Temple's inequality by Wick ordering in two dimensions

(a) A particle in two dimensions has H = −∇² + V with V = x⁴/5 − x²y²/5 + y⁴/5 + x² + 4y² (ħ²/2m = 1). E₀ is its lowest energy. Enclose E₀ from the mean and variance of H in a Gaussian.
(b) As in (a), with V = x⁴/5 − x²y²/5 + y⁴/2 + x² + 4y².
(c) As in (a), with V = x⁴/5 − x²y²/5 + 2y⁴ + x² + 4y².

Bounds are rounded outwards (lower ones down, upper ones up), and energy variances are rounded up. Gaps and percentages come from the rounded numbers as printed.

(a) The ground state is unchanged by every reversal of coordinates that keeps V; let E₁ be the next such level. With V₀ = 16x²/9 + 4y²,
  V − V₀ = (1/5)(x² − y²/2 − 35/18)² + (3/20)(y² − 35/27)² − 245/243
V₀'s first such excited state is the one that grows as x² times its Gaussian, at 4/3 + 2 + 8/3 + 8/3 = 26/3, so E₁ ≥ 26/3 − 245/243 > 38/5 = ρ. If E₁ ≥ ρ, then (H − E₀)(H − ρ) ≥ 0, so a state of mean energy η < ρ and variance σ² gives Temple's bounds η − σ²/(ρ − η) ≤ E₀ ≤ η.

If a Gaussian φ² gives x the variance α, the Wick powers :x²: = x² − α, :x³: = x³ − 3αx and :x⁴: = x⁴ − 6αx² + 3α² are orthogonal, with ⟨(:xⁿ:)²⟩ = n!αⁿ. Mixed powers are their products. In them, the constant term of Hφ/φ is η and the rest gives σ².

Take φ = e^(−5x²/8 − 25y²/24), with variances (2/5, 6/25). Then
  Hφ/φ = x⁴/5 − x²y²/5 + y⁴/5 − 9x²/16 − 49y²/144 + 10/3
    = (1/5):x⁴: − (1/5):x²y²: + (1/5):y⁴: − (261/2000):x²: − (2381/18000):y²: + 29419/9375
  σ² = (1/5)²(384/625) + (1/5)²(576/15625) + (1/5)²(31104/390625) + (261/2000)²(8/25) + (2381/18000)²(72/625) ≤ 0.0368
with 67% of that from :x⁴:. So η = 29419/9375 and E₀ ≥ 29419/9375 − 0.0368/(38/5 − 29419/9375) > 3.1297.

So 3.1297 ≤ E₀ ≤ 3.1381, a gap of 0.27% of the zero-point energy. Numerically (uncertified) E₀ ≈ 3.13401. On the same scale the lower bound misses it by 0.14%, and the upper by 0.13%.

(b) With V₀ = 9x²/4 + 4y²,
  V − V₀ = (1/5)(x² − y²/2 − 25/8)² + (9/20)(y² − 25/36)² − 625/288
V₀'s first such excited state is the one that grows as x² times its Gaussian, at 3/2 + 2 + 3 + 3 = 19/2, so E₁ ≥ 19/2 − 625/288 > 73/10 = ρ.

Take φ = e^(−3x²/4 − y²), with variances (1/3, 1/4). Then
  Hφ/φ = x⁴/5 − x²y²/5 + y⁴/2 − 5x²/4 + 7/2
    = (1/5):x⁴: − (1/5):x²y²: + (1/2):y⁴: − (9/10):x²: + (41/60):y²: + 1549/480
  σ² = (1/5)²(8/27) + (1/5)²(1/36) + (1/2)²(3/32) + (9/10)²(2/9) + (41/60)²(1/8) ≤ 0.275
with 65% of that from :x²:. So η = 1549/480 and E₀ ≥ 1549/480 − 0.275/(73/10 − 1549/480) > 3.1595.

Take φ = e^(−3x²/5 − 11y²/10), with variances (5/12, 5/22). Then
  Hφ/φ = x⁴/5 − x²y²/5 + y⁴/2 − 11x²/25 − 21y²/25 + 17/5
    = (1/5):x⁴: − (1/5):x²y²: + (1/2):y⁴: + (4/275):x²: − (797/3300):y²: + 92593/29040
  σ² = (1/5)²(625/864) + (1/5)²(625/17424) + (1/2)²(1875/29282) + (4/275)²(25/72) + (797/3300)²(25/242) ≤ 0.0525
with 55% of that from :x⁴:. So η = 92593/29040 and E₀ ≥ 92593/29040 − 0.0525/(73/10 − 92593/29040) > 3.1756.

So 3.1756 ≤ E₀ ≤ 3.1885, a gap of 0.41% of the zero-point energy. Numerically (uncertified) E₀ ≈ 3.18429. On the same scale the lower bounds 3.1595 and 3.1756 miss it by 0.78% and 0.27%, and the upper bounds 3.2271 and 3.1885 by 1.3% and 0.13%.

(c) With V₀ = 9x²/4 + 4y²,
  V − V₀ = (1/5)(x² − y²/2 − 25/8)² + (39/20)(y² − 25/156)² − 625/312
V₀'s first such excited state is the one that grows as x² times its Gaussian, at 3/2 + 2 + 3 + 3 = 19/2, so E₁ ≥ 19/2 − 625/312 > 37/5 = ρ.

Take φ = e^(−x²/2 − 3y²/2), with variances (1/2, 1/6). Then
  Hφ/φ = x⁴/5 − x²y²/5 + 2y⁴ − 5y² + 4
    = (1/5):x⁴: − (1/5):x²y²: + 2:y⁴: + (17/30):x²: − (31/10):y²: + 52/15
  σ² = (1/5)²(3/2) + (1/5)²(1/36) + 2²(1/54) + (17/30)²(1/2) + (31/10)²(1/18) ≤ 0.83
with 64% of that from :y²:. So η = 52/15 and E₀ ≥ 52/15 − 0.83/(37/5 − 52/15) = 2305/708 > 3.255.

Take φ = e^(−5x²/8 − 5y²/4), with variances (2/5, 1/5). Then
  Hφ/φ = x⁴/5 − x²y²/5 + 2y⁴ − 9x²/16 − 9y²/4 + 15/4
    = (1/5):x⁴: − (1/5):x²y²: + 2:y⁴: − (49/400):x²: + (7/100):y²: + 679/200
  σ² = (1/5)²(384/625) + (1/5)²(16/625) + 2²(24/625) + (49/400)²(8/25) + (7/100)²(2/25) ≤ 0.185
with 83% of that from :y⁴:. So η = 679/200 and E₀ ≥ 679/200 − 0.185/(37/5 − 679/200) > 3.348.

So 3.348 ≤ E₀ ≤ 3.395, a gap of 1.4% of the zero-point energy. Numerically (uncertified) E₀ ≈ 3.3854. On the same scale the lower bounds 3.255 and 3.348 miss it by 3.9% and 1.1%, and the upper bounds 3.467 and 3.395 by 2.4% and 0.28%.